Elementary eigenfunctions of NH⁷⁺ at E = −1/2

An electron in ℝ³ has H = −½Δ − 7/r_A − 1/r_B in atomic units, with A and B fixed R apart. In ξ = (r_A+r_B)/R and η = (r_B−r_A)/R, some eigenfunctions are an exponential times a polynomial. At which distances does that happen for axial angular momentum 3 and energy −1/2? Which levels are these, and what bounds follow at other R?

Bounds are rounded outwards (lower ones down, upper ones up). Slacks come from the printed bounds.

Put p = (1/2)R and ψ = (x+iy)³f(ξ)g(η), with AB along z. Then 2r_Ar_B(H + 1/2) acts on fg as X + Y, where
X = −(ξ²−1)∂² − 8ξ∂ + p²(ξ²−1) − 16pξ and Y = −(1−η²)∂² + 8η∂ + p²(1−η²) − 12pη,
the last coefficients being R times the charges' sum 8 and difference 6. A solution needs Xf = αf and Yg = −αg. With s = ξ − 1, X acts as follows on the powers of s that multiply e^(−ps):
1 → −8p − 8ps,
s → −8 + (−4p − 8)s − 6ps²,
s² → −20s − 18s² − 4ps³,
s³ → −36s² + (4p − 30)s³ − 2ps⁴,
s⁴ → −56s³ + (8p − 44)s⁴.
So it keeps polynomials of degree 4. In w = −η − 1, −Y has the same form, and keeps those of degree 2:
1 → −4p − 4pw,
w → −8 − 8w − 2pw²,
w² → −20w + (4p − 18)w².

The leading minors of α minus the first tridiagonal matrix are
α + 8p,
α² + 12pα + 8α + 32p²,
α³ + 12pα² + 26α² + 32p²α + 96pα + 144α − 384p²,
α⁴ + 8pα³ + 56α³ − 16p²α² + 208pα² + 924α² − 128p³α − 1536p²α + 1152pα + 4320α − 3072p³ − 11520p²,
α⁵ + 100α⁴ − 80p²α³ + 3388α³ − 5248p²α² + 44976α² + 1024p⁴α − 99072p²α + 190080α + 24576p⁴ − 506880p².
The leading minors of α minus the second tridiagonal matrix are
α + 4p,
α² + 4pα + 8α,
α³ + 26α² − 16p²α + 144α − 160p².
Eliminating α, the two determinants share a root, for p ≠ 0, exactly when 2304p⁶ + 7520p⁴ − 2799p² − 4455 = 0. That has one positive root. The zeros of f on ξ > 1 and of g on |η| < 1 then say which level it is, by Sturm's theorem, and it is named after its united-atom limit.

p ≈ 0.9214, R₀ in [1.8428, 1.8429], α ≈ −18.59: f ≈ (ξ+0.52)(ξ−0.10)(ξ−5.16)(ξ−9.05)e^(−pξ) has 2 nodes and g ≈ (η+0.16)(η−0.48)e^(pη) has 2 nodes, so this is 8hφ.

By the virial theorem the product RE falls along a level as R grows. So (−1/2)R₀/R is a lower bound at every R < R₀, and an upper bound at every R > R₀. Here it is beside enclosures from long Laguerre and Legendre series with proved tails, the slack being its distance from their nearer end:
level | R | bound | enclosure | slack/(−E)
8hφ | 1.7 | E ≥ −0.5421 | [−0.5001, −0.5000] | 8.4%
8hφ | 2 | E ≤ −0.4607 | [−0.5000, −0.4999] | 7.8%